# A lower bound for every wave function made of electron pairs in fixed orbitals: two C–H σ bonds and one Ge–C σ bond of methylgermane with its C–Ge bond stretched to 2.75 Å

Methylgermane (CH₆Ge, SMILES C[GeH3]), with its C–Ge bond stretched from 1.96 to 2.75 Å. Bond lengths in Å: C–H3, C–H5 1.09. We keep 6 electrons in 6 localized RHF/def2-SVP orbitals, and freeze the other 38. Filled in the mean field: 1 = σ(C–H5), 2 = σ(C–H3), 3 = σ(C–Ge). Empty: 4 = σ*(C–Ge), 5 = σ*(C–H3), 6 = σ*(C–H5). Only h_pp and the Coulomb and exchange integrals are kept, as no others matter below.

H = Σ h_pq E_pq + ½ Σ (pq|rs) (E_pq E_rs − δ_qr E_ps), where E_pq = a†_p↑ a_q↑ + a†_p↓ a_q↓. It is defined by these rounded integrals, in units of 10 millihartree, with h_pq = h_qp and (pq|rs) = (qp|rs) = (rs|pq). Any others are zero.
h11 = −282, h22 = −282, h33 = −213, h44 = −183, h55 = −195, h66 = −195
(11|11) = 70, (11|22) = 40, (11|33) = 34, (11|44) = 33, (11|55) = 41, (11|66) = 63, (22|22) = 70, (22|33) = 34, (22|44) = 33, (22|55) = 63, (22|66) = 41, (33|33) = 43, (33|44) = 39, (33|55) = 34, (33|66) = 34, (44|44) = 39, (44|55) = 34, (44|66) = 34, (55|55) = 63, (55|66) = 42, (66|66) = 63
(12|12) = 2, (13|13) = 2, (14|14) = 2, (15|15) = 2, (16|16) = 15, (23|23) = 2, (24|24) = 2, (25|25) = 15, (26|26) = 2, (34|34) = 12, (35|35) = 1, (36|36) = 1, (45|45) = 2, (46|46) = 2, (56|56) = 2

Proved bounds are rounded outwards, the gaps between them come from the printed numbers, and a number after “at most” is rounded up. Means, estimates and other approximate numbers below are rounded one at a time, so a list of them can miss its exact total in the last digit, and one that shows as zero may just be small.

Let E be the lowest energy of 6 electrons among states in which each of these orbitals is either empty or doubly occupied (seniority zero). They include perfect pairing, the antisymmetrized geminal power and pair coupled cluster in these orbitals, so a lower bound on E limits the expectation value of H in any of those wave functions.

## Pairs as hard-core bosons

Let b_p = a_p↓ a_p↑ and N_p = b_p†b_p, which is 0 or 1. The b of different orbitals commute, and b_p b_p† = 1 − N_p. On these states
H = Σ_p (2 h_pp + (pp|pp)) N_p + Σ_{p<q} (4 (pp|qq) − 2 K_pq) N_p N_q + Σ_{p<q} K_pq (b_p†b_q + b_q†b_p),
with K_pq = (pq|pq). Count departures from the mean-field state Φ by x_i = 1 − N_i for its filled orbitals and x_a = N_a for its empty ones. Then the first two sums are
D = −951 + 206 x1 + 206 x2 + 119 x3 + 61 x4 + 189 x5 + 189 x6 + 156 x1x2 + 132 x1x3 − 128 x1x4 − 160 x1x5 − 222 x1x6 + 132 x2x3 − 128 x2x4 − 222 x2x5 − 160 x2x6 − 132 x3x4 − 134 x3x5 − 134 x3x6 + 132 x4x5 + 132 x4x6 + 164 x5x6

## A trial state

Moving a pair from i to a raises D by some Δ. If that were the only excitation, it would have the amplitude −t, with t = K/(Δ/2 + √(Δ²/4 + K²)), and would lower the energy by K t. These are the main ones.

| i → a | K | Δ | t | K t |
| --- | --- | --- | --- | --- |
| 1 → 4 | 2 | 139 | 0.014 | 0.03 |
| 1 → 5 | 2 | 235 | 0.009 | 0.02 |
| 1 → 6 | 15 | 173 | 0.086 | 1.29 |
| 2 → 4 | 2 | 139 | 0.014 | 0.03 |
| 2 → 5 | 15 | 173 | 0.086 | 1.29 |
| 2 → 6 | 2 | 235 | 0.009 | 0.02 |
| 3 → 4 | 12 | 48 | 0.236 | 2.83 |
| 3 → 5 | 1 | 174 | 0.006 | 0.01 |
| 3 → 6 | 1 | 174 | 0.006 | 0.01 |

Tuning the amplitudes numerically for the lowest energy gives
ψ = exp(−0.01 b4†b1 − 0.01 b5†b1 − 0.09 b6†b1 − 0.01 b4†b2 − 0.09 b5†b2 − 0.01 b6†b2 − 0.23 b4†b3) Φ.
Summing exactly over its 16 configurations gives ⟨x⟩ ≈ (0.008, 0.008, 0.050, 0.050, 0.008, 0.008). D has the mean −945.73 and the hops −10.71, both rounded up, so E ≤ −956.44.

## A nearly linear bound on D

The squares will need a positive multiple of each x, so first get rid of most of D's products. They are large, but they are nearly those of the square of the total charge. With y_i = −x_i and y_a = x_a, the sum Σ y is zero, so we may subtract (Σ λ_p y_p)(Σ y). That takes λ_p + λ_q from the coefficient of each y_p y_q, and λ_p from that of x_p, as x² = x. If every y_p y_q had the same coefficient, taking each λ to be half of it would remove them all. In general we tune the λ numerically for the best final bound, together with the bounds on the products that remain. That tuning allows the square of any combination of the b, or of the b†, and not only the simpler squares in the next section. Tuning the λ, with general squares and nothing rounded, reaches a lower bound of about −956.48 (computed, not proved). With
λ = (78, 78, 54, 50, 82, 82),
D = −951 + 128 x1 + 128 x2 + 65 x3 + 11 x4 + 107 x5 + 107 x6 − 62 x1x6 − 62 x2x5 − 28 x3x4 + 2 x3x5 + 2 x3x6
Keep each positive product k_ia x_i x_a whose filled and empty orbitals are joined by a hop, and drop the other positive products. Bound each negative one by its own x, using x_p (1 − x_q) ≥ 0:
−62 x1x6 ≥ −62 x6, −62 x2x5 ≥ −62 x5, −28 x3x4 ≥ −28 x3
That leaves
D ≥ −951 + 128 x1 + 128 x2 + 37 x3 + 11 x4 + 45 x5 + 45 x6 + 2 x3x5 + 2 x3x6

## Squares that vanish to first order

To first order in its amplitudes, a state like ψ is annihilated by B_i = b_i† + Σ_a t_ia b_a† and by B_a = b_a + Σ_i t_ia b_i. Subtract Σ z_p B_p†B_p from H. Subtract the square of b_i†b_a + t_ia too, with the weight k_ia, which uses up a kept product and costs k_ia t_ia². That removes the hop between i and a exactly if t_ia = K_ia/(z_i + z_a + k_ia). The squares of the B also contain z_p x_p + r_p (1 − x_p), where r_p = Σ_q z_q t_pq², which we round up, and the r are what lowers the bound. A hop c between two filled or two empty orbitals becomes a square when |c| (x_p + x_q) is added, so that is taken from the x too. The z should be as large as all this allows. Subtracting μ Σ y trades the filled orbitals' coefficients against the empty ones'. The numerically tuned value μ = −13 leaves room for
z = (111.7, 111.7, 21.9, 22.1, 55.3, 55.3)
B1 = b1† + (2/133.8) b4† + (2/167) b5† + (15/167) b6†
B2 = b2† + (2/133.8) b4† + (15/167) b5† + (2/167) b6†
B3 = b3† + (12/44) b4† + (1/79.2) b5† + (1/79.2) b6†
B4 = b4 + (2/133.8) b1 + (2/133.8) b2 + (12/44) b3
B5 = b5 + (2/167) b1 + (15/167) b2 + (1/79.2) b3
B6 = b6 + (15/167) b1 + (2/167) b2 + (1/79.2) b3

The squares' cross terms also change the hops between two filled or two empty orbitals, to c = K_pq − Σ_s z_s t_ps t_qs. The table below adds up their unrounded sizes for each orbital, and rounds up. The c are about
1.88 for 1–2, 1.84 for 1–3, 1.84 for 2–3, 1.75 for 4–5, 1.75 for 4–6, 1.76 for 5–6

| orbital | coefficient of x, with μ | z | r | sizes of its leftover hops | what is left |
| --- | --- | --- | --- | --- | --- |
| 1 | 115 | 111.7 | 0.46 | 3.72 | 0.04 |
| 2 | 115 | 111.7 | 0.46 | 3.72 | 0.04 |
| 3 | 24 | 21.9 | 1.662 | 3.68 | 0.082 |
| 4 | 24 | 22.1 | 1.679 | 3.51 | 0.069 |
| 5 | 58 | 55.3 | 0.921 | 3.52 | 0.101 |
| 6 | 58 | 55.3 | 0.921 | 3.52 | 0.101 |

No leftover is negative. The terms k t² add up to at most 0.001. Hence E ≥ −951 − 0.46 − 0.46 − 1.662 − 1.679 − 0.921 − 0.921 − 0.001 = −957.104.

The lower bound is at most 0.67 below the upper bound. Evaluating each nonnegative part in ψ shows where that slack lies.

| part | slack |
| --- | --- |
| the squares for the filled orbitals | 0.05 |
| the squares for the empty orbitals | 0.06 |
| the squares for the leftover hops | 0.52 |
| the squares of the b_i†b_a + t | 0.00 |
| the products that were dropped or bounded | 0.01 |
| the leftover terms in x, and rounding | 0.01 |
| rounding of the total and of the rows above | 0.02 |

## Putting the other hops to work

A hop K between two filled or two empty orbitals was paid for by the plain square of b_p + b_q or its adjoint, which doesn't vanish on ψ. Use the square of B_p + B_q instead. It pays for part of the main hops as well, and should win back up to about K Σ_s (t_ps + t_qs)².

| hop | K | estimated gain |
| --- | --- | --- |
| 1–2 | 2 | 0.04 |
| 1–3 | 2 | 0.19 |
| 2–3 | 2 | 0.19 |
| 4–5 | 2 | 0.19 |
| 4–6 | 2 | 0.19 |
| 5–6 | 2 | 0.04 |

Do this for 1–2, 1–3, 2–3, 4–5, 4–6 and 5–6. So subtract Σ Z_pq B_p†B_q, where the matrix Z has z on its diagonal and these K off it, and is positive definite. The amplitudes must now solve Σ_j Z_ij t_ja + Σ_b t_ib Z_ba + k_ia t_ia = K_ia, and r_p = Σ t_pq Z_qs t_sp. With μ = −13, take
z = (115.1, 115.1, 25.1, 25, 58.4, 58.4)
B1 = b1† + 0.0094 b4† + 0.0094 b5† + 0.0861 b6†
B2 = b2† + 0.0094 b4† + 0.0861 b5† + 0.0094 b6†
B3 = b3† + 0.2385 b4† + 0.0038 b5† + 0.0038 b6†
B4 = b4 + 0.0094 b1 + 0.0094 b2 + 0.2385 b3
B5 = b5 + 0.0094 b1 + 0.0861 b2 + 0.0038 b3
B6 = b6 + 0.0861 b1 + 0.0094 b2 + 0.0038 b3

The squares' cross terms also change the hops between two filled or two empty orbitals, to c = K_pq − Z_pq − Σ t_ps Z_su t_uq. The table below adds up their unrounded sizes for each orbital, and rounds up. The c are about
−0.12 for 1–2, −0.12 for 1–3, −0.12 for 2–3, −0.17 for 4–5, −0.17 for 4–6, −0.20 for 5–6

| orbital | coefficient of x, with μ | z | r | sizes of its leftover hops | what is left |
| --- | --- | --- | --- | --- | --- |
| 1 | 115 | 115.1 | 0.448 | 0.24 | 0.108 |
| 2 | 115 | 115.1 | 0.448 | 0.24 | 0.108 |
| 3 | 24 | 25.1 | 1.432 | 0.25 | 0.082 |
| 4 | 24 | 25 | 1.467 | 0.35 | 0.117 |
| 5 | 58 | 58.4 | 0.869 | 0.38 | 0.089 |
| 6 | 58 | 58.4 | 0.869 | 0.38 | 0.089 |

No leftover is negative. Rounding the amplitudes leaves hops between filled and empty orbitals whose sizes add up to at most 0.019. The terms k t² add up to at most 0.001. Hence E ≥ −951 − 0.448 − 0.448 − 1.432 − 1.467 − 0.869 − 0.869 − 0.019 − 0.001 = −956.553.

The lower bound is at most 0.12 below the upper bound. Evaluating each nonnegative part in ψ shows where that slack lies.

| part | slack |
| --- | --- |
| the squares for the filled orbitals | 0.01 |
| the squares for the empty orbitals | 0.01 |
| the squares for the leftover hops | 0.04 |
| the squares of the b_i†b_a + t | 0.00 |
| the products that were dropped or bounded | 0.01 |
| the leftover terms in x, and rounding | 0.04 |
| rounding of the total and of the rows above | 0.01 |

## Testing a natural-orbital functional

Piris's functional PNOF7 prescribes the means of x_p x_q and b_p†b_q directly, without a wave function. Pair the orbitals as 1–6, 2–5 and 3–4, and let φ_p = √(⟨x_p⟩(1 − ⟨x_p⟩)). The two orbitals of a pair are excited together, with ⟨b_i†b_a⟩ = −φ_i. Orbitals of different pairs are excited independently, and yet have ⟨b_p†b_q⟩ = −φ_p φ_q. With ⟨x⟩ = 0.01, 0.01 and 0.063 for the pairs, which is near its minimum, and 0 for any other orbital, its energy is about −957.15. That is below the bound, so no paired state has these means, and some part of the proof must be negative for them.

| part | value for PNOF7 |
| --- | --- |
| the squares for the filled orbitals | −0.39 |
| the squares for the empty orbitals | −0.34 |
| the squares for the leftover hops | 0.08 |
| the squares of the b_i†b_a + t | 0.00 |
| the products that were dropped or bounded | 0.00 |
| the leftover terms in x, and rounding | 0.04 |
| rounding of the total and of the rows above | 0.01 |

## Result

So, rounding outwards, −956.56 ≤ E ≤ −956.44 is proved for this Hamiltonian. The window is 0.12 wide (about 1.2 millihartree), against the 5.44 by which the upper bound lies below the mean-field determinant. Diagonalizing in floating point gives E ≈ −956.46, which isn't part of the proof.

# The same method for two C–H σ bonds and one Ge–C σ bond of methylgermane with its C–Ge bond stretched to 3.95 Å

Methylgermane (CH₆Ge, SMILES C[GeH3]), with its C–Ge bond stretched from 1.96 to 3.95 Å. Bond lengths in Å: C–H3, C–H5 1.09. We keep 6 electrons in 6 localized RHF/def2-SVP orbitals, and freeze the other 38. Filled in the mean field: 1 = σ(C–H5), 2 = σ(C–H3), 3 = σ(C–Ge). Empty: 4 = σ*(C–Ge), 5 = σ*(C–H3), 6 = σ*(C–H5). Only h_pp and the Coulomb and exchange integrals are kept, as no others matter below.

H = Σ h_pq E_pq + ½ Σ (pq|rs) (E_pq E_rs − δ_qr E_ps), where E_pq = a†_p↑ a_q↑ + a†_p↓ a_q↓. It is defined by these rounded integrals, in units of 10 millihartree, with h_pq = h_qp and (pq|rs) = (qp|rs) = (rs|pq). Any others are zero.
h11 = −275, h22 = −275, h33 = −174, h44 = −173, h55 = −187, h66 = −187
(11|11) = 70, (11|22) = 41, (11|33) = 29, (11|44) = 31, (11|55) = 41, (11|66) = 63, (22|22) = 70, (22|33) = 29, (22|44) = 31, (22|55) = 63, (22|66) = 41, (33|33) = 33, (33|44) = 32, (33|55) = 29, (33|66) = 29, (44|44) = 34, (44|55) = 31, (44|66) = 31, (55|55) = 63, (55|66) = 42, (66|66) = 63
(12|12) = 2, (13|13) = 2, (14|14) = 2, (15|15) = 2, (16|16) = 15, (23|23) = 2, (24|24) = 2, (25|25) = 15, (26|26) = 2, (34|34) = 14, (35|35) = 1, (36|36) = 1, (45|45) = 2, (46|46) = 2, (56|56) = 2

Let E be the lowest energy of 6 electrons among states in which each of these orbitals is either empty or doubly occupied (seniority zero).

## Pairs as hard-core bosons

On these states
H = Σ_p (2 h_pp + (pp|pp)) N_p + Σ_{p<q} (4 (pp|qq) − 2 K_pq) N_p N_q + Σ_{p<q} K_pq (b_p†b_q + b_q†b_p),
with K_pq = (pq|pq). Count departures from the mean-field state Φ by x_i = 1 − N_i for its filled orbitals and x_a = N_a for its empty ones. Then the first two sums are
D = −891 + 208 x1 + 208 x2 + 91 x3 + 28 x4 + 185 x5 + 185 x6 + 160 x1x2 + 112 x1x3 − 120 x1x4 − 160 x1x5 − 222 x1x6 + 112 x2x3 − 120 x2x4 − 222 x2x5 − 160 x2x6 − 100 x3x4 − 114 x3x5 − 114 x3x6 + 120 x4x5 + 120 x4x6 + 164 x5x6

## A trial state

| i → a | K | Δ | t | K t |
| --- | --- | --- | --- | --- |
| 1 → 4 | 2 | 116 | 0.017 | 0.03 |
| 1 → 5 | 2 | 233 | 0.009 | 0.02 |
| 1 → 6 | 15 | 171 | 0.087 | 1.31 |
| 2 → 4 | 2 | 116 | 0.017 | 0.03 |
| 2 → 5 | 15 | 171 | 0.087 | 1.31 |
| 2 → 6 | 2 | 233 | 0.009 | 0.02 |
| 3 → 4 | 14 | 19 | 0.530 | 7.42 |
| 3 → 5 | 1 | 162 | 0.006 | 0.01 |
| 3 → 6 | 1 | 162 | 0.006 | 0.01 |

Tuning the amplitudes numerically for the lowest energy gives
ψ = exp(−0.01 b4†b1 − 0.01 b5†b1 − 0.09 b6†b1 − 0.01 b4†b2 − 0.09 b5†b2 − 0.01 b6†b2 − 0.53 b4†b3) Φ.
Summing exactly over its 16 configurations gives ⟨x⟩ ≈ (0.008, 0.008, 0.219, 0.219, 0.008, 0.008). D has the mean −884.029 and the hops −17.029, both rounded up, so E ≤ −901.05.

## A nearly linear bound on D

With y_i = −x_i and y_a = x_a, the sum Σ y is zero, so we may subtract (Σ λ_p y_p)(Σ y). Tuning the λ, with general squares and nothing rounded, reaches a lower bound of about −901.10 (computed, not proved). With
λ = (80, 80, 32, 40, 82, 82),
D = −891 + 128 x1 + 128 x2 + 59 x3 − 12 x4 + 103 x5 + 103 x6 + 2 x1x5 − 60 x1x6 − 60 x2x5 + 2 x2x6 − 28 x3x4 − 2 x4x5 − 2 x4x6
Keep each positive product k_ia x_i x_a whose filled and empty orbitals are joined by a hop, and drop the other positive products. Bound each negative one by its own x, using x_p (1 − x_q) ≥ 0:
−60 x1x6 ≥ −60 x6, −60 x2x5 ≥ −60 x5, −28 x3x4 ≥ −28 x3, −2 x4x5 ≥ −2 x5, −2 x4x6 ≥ −2 x6
That leaves
D ≥ −891 + 128 x1 + 128 x2 + 31 x3 − 12 x4 + 41 x5 + 41 x6 + 2 x1x5 + 2 x2x6

## Squares that vanish to first order

Subtract Σ z_p B_p†B_p from H. Subtract the square of b_i†b_a + t_ia too, with the weight k_ia, which uses up a kept product and costs k_ia t_ia². That removes the hop between i and a exactly if t_ia = K_ia/(z_i + z_a + k_ia). The numerically tuned value μ = −24 leaves room for
z = (100.8, 100.8, 8.8, 12.3, 62.3, 62.3)
B1 = b1† + (2/113.1) b4† + (2/165.1) b5† + (15/163.1) b6†
B2 = b2† + (2/113.1) b4† + (15/163.1) b5† + (2/165.1) b6†
B3 = b3† + (14/21.1) b4† + (1/71.1) b5† + (1/71.1) b6†
B4 = b4 + (2/113.1) b1 + (2/113.1) b2 + (14/21.1) b3
B5 = b5 + (2/165.1) b1 + (15/163.1) b2 + (1/71.1) b3
B6 = b6 + (15/163.1) b1 + (2/165.1) b2 + (1/71.1) b3

The squares' cross terms also change the hops between two filled or two empty orbitals, to c = K_pq − Σ_s z_s t_ps t_qs. The table below adds up their unrounded sizes for each orbital, and rounds up. The c are about
1.86 for 1–2, 1.76 for 1–3, 1.76 for 2–3, 1.73 for 4–5, 1.73 for 4–6, 1.77 for 5–6

| orbital | coefficient of x, with μ | z | r | sizes of its leftover hops | what is left |
| --- | --- | --- | --- | --- | --- |
| 1 | 104 | 100.8 | 0.54 | 3.63 | 0.11 |
| 2 | 104 | 100.8 | 0.54 | 3.63 | 0.11 |
| 3 | 7 | 8.8 | 5.44 | 3.53 | 0.11 |
| 4 | 12 | 12.3 | 3.938 | 3.47 | 0.168 |
| 5 | 65 | 62.3 | 0.87 | 3.51 | 0.06 |
| 6 | 65 | 62.3 | 0.87 | 3.51 | 0.06 |

No leftover is negative. The terms k t² add up to at most 0.001. Hence E ≥ −891 − 0.54 − 0.54 − 5.44 − 3.938 − 0.87 − 0.87 − 0.001 = −903.199.

The lower bound is at most 2.15 below the upper bound.

| part | slack |
| --- | --- |
| the squares for the filled orbitals | 0.14 |
| the squares for the empty orbitals | 0.20 |
| the squares for the leftover hops | 1.70 |
| the squares of the b_i†b_a + t | 0.00 |
| the products that were dropped or bounded | 0.04 |
| the leftover terms in x, and rounding | 0.07 |

## Putting the other hops to work

A hop K between two filled or two empty orbitals was paid for by the plain square of b_p + b_q or its adjoint, which doesn't vanish on ψ. Use the square of B_p + B_q instead.

| hop | K | estimated gain |
| --- | --- | --- |
| 1–2 | 2 | 0.05 |
| 1–3 | 2 | 0.95 |
| 2–3 | 2 | 0.95 |
| 4–5 | 2 | 0.94 |
| 4–6 | 2 | 0.94 |
| 5–6 | 2 | 0.04 |

Do this for 1–3, 2–3, 4–5 and 4–6, and skip any hop whose estimate is under 5% of the largest. So subtract Σ Z_pq B_p†B_q, where the matrix Z has z on its diagonal and these K off it, and is positive definite. The amplitudes must now solve Σ_j Z_ij t_ja + Σ_b t_ib Z_ba + k_ia t_ia = K_ia, and r_p = Σ t_pq Z_qs t_sp. With μ = −21, take
z = (105.4, 105.4, 13.3, 12.5, 60.9, 60.9)
B1 = b1† + 0.006 b4† + 0.0119 b5† + 0.0902 b6†
B2 = b2† + 0.006 b4† + 0.0902 b5† + 0.0119 b6†
B3 = b3† + 0.5423 b4† − 0.0039 b5† − 0.0039 b6†
B4 = b4 + 0.006 b1 + 0.006 b2 + 0.5423 b3
B5 = b5 + 0.0119 b1 + 0.0902 b2 − 0.0039 b3
B6 = b6 + 0.0902 b1 + 0.0119 b2 − 0.0039 b3

The squares' cross terms also change the hops between two filled or two empty orbitals, to c = K_pq − Z_pq − Σ t_ps Z_su t_uq. The table below adds up their unrounded sizes for each orbital, and rounds up. The c are about
1.87 for 1–2, −0.13 for 1–3, −0.13 for 2–3, −0.15 for 4–5, −0.15 for 4–6, 1.78 for 5–6

| orbital | coefficient of x, with μ | z | r | sizes of its leftover hops | what is left |
| --- | --- | --- | --- | --- | --- |
| 1 | 107 | 105.4 | 0.508 | 2 | 0.108 |
| 2 | 107 | 105.4 | 0.508 | 2 | 0.108 |
| 3 | 10 | 13.3 | 3.662 | 0.26 | 0.102 |
| 4 | 9 | 12.5 | 3.946 | 0.3 | 0.146 |
| 5 | 62 | 60.9 | 0.872 | 1.93 | 0.042 |
| 6 | 62 | 60.9 | 0.872 | 1.93 | 0.042 |

No leftover is negative. Rounding the amplitudes leaves hops between filled and empty orbitals whose sizes add up to at most 0.032. The terms k t² add up to at most 0.001. Hence E ≥ −891 − 0.508 − 0.508 − 3.662 − 3.946 − 0.872 − 0.872 − 0.032 − 0.001 = −901.401.

The lower bound is at most 0.36 below the upper bound.

| part | slack |
| --- | --- |
| the squares for the filled orbitals | 0.01 |
| the squares for the empty orbitals | 0.01 |
| the squares for the leftover hops | 0.19 |
| the squares of the b_i†b_a + t | 0.00 |
| the products that were dropped or bounded | 0.04 |
| the leftover terms in x, and rounding | 0.10 |
| rounding of the total and of the rows above | 0.01 |

## Testing a natural-orbital functional

Piris's functional PNOF7 prescribes the means of x_p x_q and b_p†b_q directly, without a wave function. Pair the orbitals as 1–6, 2–5 and 3–4, and let φ_p = √(⟨x_p⟩(1 − ⟨x_p⟩)). With ⟨x⟩ = 0.012, 0.012 and 0.239 for the pairs, which is near its minimum, and 0 for any other orbital, its energy is about −902.33. That is below the bound, so no paired state has these means, and some part of the proof must be negative for them.

| part | value for PNOF7 |
| --- | --- |
| the squares for the filled orbitals | −0.69 |
| the squares for the empty orbitals | −0.57 |
| the squares for the leftover hops | 0.19 |
| the squares of the b_i†b_a + t | 0.00 |
| the products that were dropped or bounded | 0.04 |
| the leftover terms in x, and rounding | 0.10 |

## Result

So, rounding outwards, −901.41 ≤ E ≤ −901.05 is proved for this Hamiltonian. The window is 0.36 wide (about 3.6 millihartree), against the 10.05 by which the upper bound lies below the mean-field determinant. Diagonalizing in floating point gives E ≈ −901.07, which isn't part of the proof.

# The same method for two C–H σ bonds and one Ge–C σ bond of methylgermane with its C–Ge bond stretched to 4.80 Å

Methylgermane (CH₆Ge, SMILES C[GeH3]), with its C–Ge bond stretched from 1.96 to 4.80 Å. Bond lengths in Å: C–H3, C–H5 1.09. We keep 6 electrons in 6 localized RHF/def2-SVP orbitals, and freeze the other 38. Filled in the mean field: 1 = σ(C–H5), 2 = σ(C–H3), 3 = σ(C–Ge). Empty: 4 = σ*(C–Ge), 5 = σ*(C–H3), 6 = σ*(C–H5). Only h_pp and the Coulomb and exchange integrals are kept, as no others matter below.

H = Σ h_pq E_pq + ½ Σ (pq|rs) (E_pq E_rs − δ_qr E_ps), where E_pq = a†_p↑ a_q↑ + a†_p↓ a_q↓. It is defined by these rounded integrals, in units of 10 millihartree, with h_pq = h_qp and (pq|rs) = (qp|rs) = (rs|pq). Any others are zero.
h11 = −272, h22 = −272, h33 = −161, h44 = −166, h55 = −184, h66 = −184
(11|11) = 70, (11|22) = 41, (11|33) = 28, (11|44) = 30, (11|55) = 41, (11|66) = 63, (22|22) = 70, (22|33) = 28, (22|44) = 30, (22|55) = 63, (22|66) = 41, (33|33) = 30, (33|44) = 30, (33|55) = 27, (33|66) = 27, (44|44) = 32, (44|55) = 30, (44|66) = 30, (55|55) = 63, (55|66) = 42, (66|66) = 63
(12|12) = 2, (13|13) = 2, (14|14) = 2, (15|15) = 2, (16|16) = 15, (23|23) = 2, (24|24) = 2, (25|25) = 15, (26|26) = 2, (34|34) = 16, (35|35) = 1, (36|36) = 1, (45|45) = 2, (46|46) = 2, (56|56) = 2

Let E be the lowest energy of 6 electrons among states in which each of these orbitals is either empty or doubly occupied (seniority zero).

## Pairs as hard-core bosons

On these states
H = Σ_p (2 h_pp + (pp|pp)) N_p + Σ_{p<q} (4 (pp|qq) − 2 K_pq) N_p N_q + Σ_{p<q} K_pq (b_p†b_q + b_q†b_p),
with K_pq = (pq|pq). Count departures from the mean-field state Φ by x_i = 1 − N_i for its filled orbitals and x_a = N_a for its empty ones. Then the first two sums are
D = −864 + 206 x1 + 206 x2 + 76 x3 + 20 x4 + 183 x5 + 183 x6 + 160 x1x2 + 108 x1x3 − 116 x1x4 − 160 x1x5 − 222 x1x6 + 108 x2x3 − 116 x2x4 − 222 x2x5 − 160 x2x6 − 88 x3x4 − 106 x3x5 − 106 x3x6 + 116 x4x5 + 116 x4x6 + 164 x5x6

## A trial state

| i → a | K | Δ | t | K t |
| --- | --- | --- | --- | --- |
| 1 → 4 | 2 | 110 | 0.018 | 0.04 |
| 1 → 5 | 2 | 229 | 0.009 | 0.02 |
| 1 → 6 | 15 | 167 | 0.089 | 1.34 |
| 2 → 4 | 2 | 110 | 0.018 | 0.04 |
| 2 → 5 | 15 | 167 | 0.089 | 1.34 |
| 2 → 6 | 2 | 229 | 0.009 | 0.02 |
| 3 → 4 | 16 | 8 | 0.7808 | 12.49 |
| 3 → 5 | 1 | 153 | 0.007 | 0.01 |
| 3 → 6 | 1 | 153 | 0.007 | 0.01 |

Tuning the amplitudes numerically for the lowest energy gives
ψ = exp(−0.01 b5†b1 − 0.09 b6†b1 − 0.09 b5†b2 − 0.01 b6†b2 − 0.78 b4†b3) Φ.
Summing exactly over its 12 configurations gives ⟨x⟩ ≈ (0.008, 0.008, 0.378, 0.378, 0.008, 0.008). D has the mean −858.232 and the hops −20.939, both rounded up, so E ≤ −879.17.

## A nearly linear bound on D

With y_i = −x_i and y_a = x_a, the sum Σ y is zero, so we may subtract (Σ λ_p y_p)(Σ y). Tuning the λ, with general squares and nothing rounded, reaches a lower bound of about −879.20 (computed, not proved). With
λ = (80, 80, 28, 36, 80, 80),
D = −864 + 126 x1 + 126 x2 + 48 x3 − 16 x4 + 103 x5 + 103 x6 − 62 x1x6 − 62 x2x5 − 24 x3x4 + 2 x3x5 + 2 x3x6 + 4 x5x6
Keep each positive product k_ia x_i x_a whose filled and empty orbitals are joined by a hop, and drop the other positive products. Bound each negative one by its own x, using x_p (1 − x_q) ≥ 0:
−62 x1x6 ≥ −36 x1 − 26 x6, −62 x2x5 ≥ −36 x2 − 26 x5, −24 x3x4 ≥ −10 x3 − 14 x4
That leaves
D ≥ −864 + 90 x1 + 90 x2 + 38 x3 − 30 x4 + 77 x5 + 77 x6 + 2 x3x5 + 2 x3x6

## Squares that vanish to first order

Subtract Σ z_p B_p†B_p from H. Subtract the square of b_i†b_a + t_ia too, with the weight k_ia, which uses up a kept product and costs k_ia t_ia². That removes the hop between i and a exactly if t_ia = K_ia/(z_i + z_a + k_ia). The numerically tuned value μ = −39 leaves room for
z = (48.6, 48.6, 5.8, 10.8, 112.7, 112.7)
B1 = b1† + (2/59.4) b4† + (2/161.3) b5† + (15/161.3) b6†
B2 = b2† + (2/59.4) b4† + (15/161.3) b5† + (2/161.3) b6†
B3 = b3† + (16/16.6) b4† + (1/120.5) b5† + (1/120.5) b6†
B4 = b4 + (2/59.4) b1 + (2/59.4) b2 + (16/16.6) b3
B5 = b5 + (2/161.3) b1 + (15/161.3) b2 + (1/120.5) b3
B6 = b6 + (15/161.3) b1 + (2/161.3) b2 + (1/120.5) b3

The squares' cross terms also change the hops between two filled or two empty orbitals, to c = K_pq − Σ_s z_s t_ps t_qs. The table below adds up their unrounded sizes for each orbital, and rounds up. The c are about
1.73 for 1–2, 1.55 for 1–3, 1.55 for 2–3, 1.78 for 4–5, 1.78 for 4–6, 1.89 for 5–6

| orbital | coefficient of x, with μ | z | r | sizes of its leftover hops | what is left |
| --- | --- | --- | --- | --- | --- |
| 1 | 51 | 48.6 | 1.005 | 3.28 | 0.125 |
| 2 | 51 | 48.6 | 1.005 | 3.28 | 0.125 |
| 3 | −1 | 5.8 | 10.049 | 3.11 | 0.139 |
| 4 | 9 | 10.8 | 5.499 | 3.57 | 0.129 |
| 5 | 116 | 112.7 | 0.429 | 3.67 | 0.059 |
| 6 | 116 | 112.7 | 0.429 | 3.67 | 0.059 |

No leftover is negative. The terms k t² add up to at most 0.001. Hence E ≥ −864 − 1.005 − 1.005 − 10.049 − 5.499 − 0.429 − 0.429 − 0.001 = −882.417.

The lower bound is at most 3.25 below the upper bound.

| part | slack |
| --- | --- |
| the squares for the filled orbitals | 0.19 |
| the squares for the empty orbitals | 0.27 |
| the squares for the leftover hops | 2.65 |
| the squares of the b_i†b_a + t | 0.01 |
| the products that were dropped or bounded | 0.01 |
| the leftover terms in x, and rounding | 0.11 |
| rounding of the total and of the rows above | 0.01 |

## Putting the other hops to work

A hop K between two filled or two empty orbitals was paid for by the plain square of b_p + b_q or its adjoint, which doesn't vanish on ψ. Use the square of B_p + B_q instead.

| hop | K | estimated gain |
| --- | --- | --- |
| 1–2 | 2 | 0.05 |
| 1–3 | 2 | 2.01 |
| 2–3 | 2 | 2.01 |
| 4–5 | 2 | 1.93 |
| 4–6 | 2 | 1.93 |
| 5–6 | 2 | 0.04 |

Do this for 1–3, 2–3, 4–5 and 4–6, and skip any hop whose estimate is under 5% of the largest. So subtract Σ Z_pq B_p†B_q, where the matrix Z has z on its diagonal and these K off it, and is positive definite. The amplitudes must now solve Σ_j Z_ij t_ja + Σ_b t_ib Z_ba + k_ia t_ia = K_ia, and r_p = Σ t_pq Z_qs t_sp. With μ = −34, take
z = (55, 55, 10, 10, 109.4, 109.4)
B1 = b1† + 0.0029 b4† + 0.0122 b5† + 0.0913 b6†
B2 = b2† + 0.0029 b4† + 0.0913 b5† + 0.0122 b6†
B3 = b3† + 0.8007 b4† − 0.0067 b5† − 0.0067 b6†
B4 = b4 + 0.0029 b1 + 0.0029 b2 + 0.8007 b3
B5 = b5 + 0.0122 b1 + 0.0913 b2 − 0.0067 b3
B6 = b6 + 0.0913 b1 + 0.0122 b2 − 0.0067 b3

The squares' cross terms also change the hops between two filled or two empty orbitals, to c = K_pq − Z_pq − Σ t_ps Z_su t_uq. The table below adds up their unrounded sizes for each orbital, and rounds up. The c are about
1.76 for 1–2, −0.11 for 1–3, −0.11 for 2–3, −0.13 for 4–5, −0.13 for 4–6, 1.88 for 5–6

| orbital | coefficient of x, with μ | z | r | sizes of its leftover hops | what is left |
| --- | --- | --- | --- | --- | --- |
| 1 | 56 | 55 | 0.93 | 1.87 | 0.06 |
| 2 | 56 | 55 | 0.93 | 1.87 | 0.06 |
| 3 | 4 | 10 | 6.379 | 0.23 | 0.149 |
| 4 | 4 | 10 | 6.431 | 0.26 | 0.171 |
| 5 | 111 | 109.4 | 0.465 | 2.01 | 0.055 |
| 6 | 111 | 109.4 | 0.465 | 2.01 | 0.055 |

No leftover is negative. Rounding the amplitudes leaves hops between filled and empty orbitals whose sizes add up to at most 0.026. The terms k t² add up to at most 0.001. Hence E ≥ −864 − 0.93 − 0.93 − 6.379 − 6.431 − 0.465 − 0.465 − 0.026 − 0.001 = −879.627.

The lower bound is at most 0.46 below the upper bound.

| part | slack |
| --- | --- |
| the squares for the filled orbitals | 0.01 |
| the squares for the empty orbitals | 0.01 |
| the squares for the leftover hops | 0.26 |
| the squares of the b_i†b_a + t | 0.01 |
| the products that were dropped or bounded | 0.01 |
| the leftover terms in x, and rounding | 0.16 |

## Testing a natural-orbital functional

Piris's functional PNOF7 prescribes the means of x_p x_q and b_p†b_q directly, without a wave function. Pair the orbitals as 1–6, 2–5 and 3–4, and let φ_p = √(⟨x_p⟩(1 − ⟨x_p⟩)). With ⟨x⟩ = 0.013, 0.013 and 0.388 for the pairs, which is near its minimum, and 0 for any other orbital, its energy is about −880.67. That is below the bound, so no paired state has these means, and some part of the proof must be negative for them.

| part | value for PNOF7 |
| --- | --- |
| the squares for the filled orbitals | −0.85 |
| the squares for the empty orbitals | −0.63 |
| the squares for the leftover hops | 0.25 |
| the squares of the b_i†b_a + t | 0.02 |
| the products that were dropped or bounded | 0.00 |
| the leftover terms in x, and rounding | 0.16 |
| rounding of the total and of the rows above | 0.01 |

## Result

So, rounding outwards, −879.63 ≤ E ≤ −879.17 is proved for this Hamiltonian. The window is 0.46 wide (about 4.6 millihartree), against the 15.17 by which the upper bound lies below the mean-field determinant. Diagonalizing in floating point gives E ≈ −879.18, which isn't part of the proof.